Jaynes–Cummings–Hubbard model on the Union Jack lattice at filling 1

Each site of the infinite Union Jack lattice (a square lattice of A sites, with a B site in every square joined to its corners) holds any number of photons a, and one two-level atom with lowering operator σ, so that n = a†a + σ†σ counts excitations. An A site (1/2 of all) has 4 square bonds and 4 diagonal bonds, and a B site has 4 diagonal bonds.
H = −Σ_square K_ij − ½ Σ_diagonal K_ij + Σ u_i, with K_ij = a_i†a_j + h.c. and u = −30σ†σ − 60(a†σ + σ†a).
Bound e, the lowest energy per site at mean density ⟨n⟩ = 1.

Bounds and percentage ranges are rounded outwards (lower ends down, upper ends up), and the tail's coefficients down. Gaps and other percentages come from the printed numbers.

Anderson's bound writes H as a sum of overlapping cluster Hamiltonians h, each at least its lowest level. A chemical potential handles the density: replacing u by v = u + 50n shifts e by 50. Each h conserves N = Σ n, so small N can be diagonalized (levels at or near the minimum are rounded down, to certified floors). For the tail of large N, h is bounded by a sum of one-site floors, since ±K_ij ≤ n_i + n_j, and a tangent to the lower polariton, −15 − √(225 + 3600n), gives u ≥ −5618/91 − (1800/91)n.
A square bond has h = −K₁₂ + (1/6)(v₁ + v₂). On |σ, σ⟩, |a, σ⟩, |a, a⟩, |aσ, 0⟩, |a², 0⟩ (symmetrized) it is [20/3, −10√2, 0, 0, 0; −10√2, 35/3, −10√2, −1, 0; 0, −10√2, 50/3, 0, −2; 0, −1, 0, 35/3, −10√2; 0, 0, −2, −10√2, 50/3]. For N = 0…2 the lowest levels are 0, −4.865, −9.0658. For whole n the floor is 4.0366n − 10.29 ≥ 3.9n − 10.29 on each end, so h ≥ 3.9N − 20.58, which is at least −8.88 from N = 3 on.
A diagonal bond, from A to B, has h = −½K₁₂ + (1/12)v₁ + ¼v₂. For N = 0…5 the lowest levels are 0, −6.724, −8.9783, −6.939, −4.45, −1.722. For whole n the floor is (551/273)n − 5.1447 ≥ 2n − 5.1447 on A and (642/91)n − 15.435 ≥ 2n − 15.435 on B, so h ≥ 2N − 20.5797, which is at least −8.5797 from N = 6 on.
So e ≥ −50 − 9.0658 + 2 × (−8.9783) ≥ −77.023.

Trial states bound e from above. The best Gutzwiller product of one-site states that was found has n = 1 on A, and n = 1 on B. On-site energy −76.8466 and hopping 0 give e ≤ −76.846. Products of clusters of 2 and 1 sites, holding 1/4 of the square bonds, give −76.851. Those of 3 and 1 sites, holding 1/4 of the square bonds and 1/4 of the diagonal bonds, give −76.854. Those of 4 sites, holding 1/4 of the square bonds and 1/2 of the diagonal bonds, give −76.856. A pair gas starts from n = 1 everywhere, each site in its lowest state, with energy −76.8466. Exciting a bond to the normalized first-order correction to its two sites costs Δ = 52.70, with matrix element τ = 1.016 and 0.5082 on square and diagonal bonds. Let ψ be the square root of a distribution that excites disjoint bonds with weight y² each, y = 0.019 and 0.0096. As ψ ≥ 0 and no off-diagonal element of H is positive, other hops can be dropped, and a bond that is excited with probability w adds at most w(Δ − 2τ/y). The monomer–dimer recursion gives w ≥ 0.0003598 and 0.00009196. With 1 and 2 bonds per site that adds at most −0.0292, so e ≤ −76.875.

In the table, a cluster's bonds first have equal weights within a class, each with its share of its ends. Then each u, n and bond gets its own weight. The chemical potential is optimized for every entry. Sectors up to the listed N are certified one by one, on symmetric states, which hold the lowest level by Perron–Frobenius. An asterisk means that the tail's floor is reached, so a higher N could do better. Gaps from the reweighted bounds to −76.875 are relative to T = 0.0580, the size of the retained hopping energy in the pair gas.
clusters | sites | N ≤ | states in the largest sector | e ≥ (equal) | e ≥ (reweighted) | gap | seconds
bonds | 2, 2 | 18 | 72 | −77.023 | −77.005 | 224% | 0.2
pairs of adjacent bonds of one class | 3, 3, 3 | 20 | 821 | −76.967 | −76.934* | 102% | 3
triangles | 3 | 10 | 211 | −76.956 | −76.956 | 140% | 0.09
two triangles on one bond | 4, 4 | 15 | 4766 | −76.933 | −76.916* | 71% | 3

For the two triangles on one bond, leaving the weights of n, of u or of the bonds unoptimized gives −76.931, −76.933 or −76.927. With all weights free, also making equivalent sites agree on every P(n) up to n = 4 gives −76.912. Thus −76.912 ≤ e ≤ −76.875, and the Gutzwiller bound is too high by 50% to 114% of T.

With the hopping scaled by s, using reweighted pairs of adjacent bonds of one class (the Gutzwiller bound stays at −76.846):
s | e ≥
1/4 | −76.852
1/2 | −76.868
3/4 | −76.895
5/4 | −76.985 (limited by the tail)
3/2 | −77.048 (limited by the tail)
2 | −77.217
As e is concave in s, the true hopping energy at s = 1 is at least (−77.217 + 76.875)/1 = −0.342 and at most (−76.875 + 76.852)/0.75 < −0.030.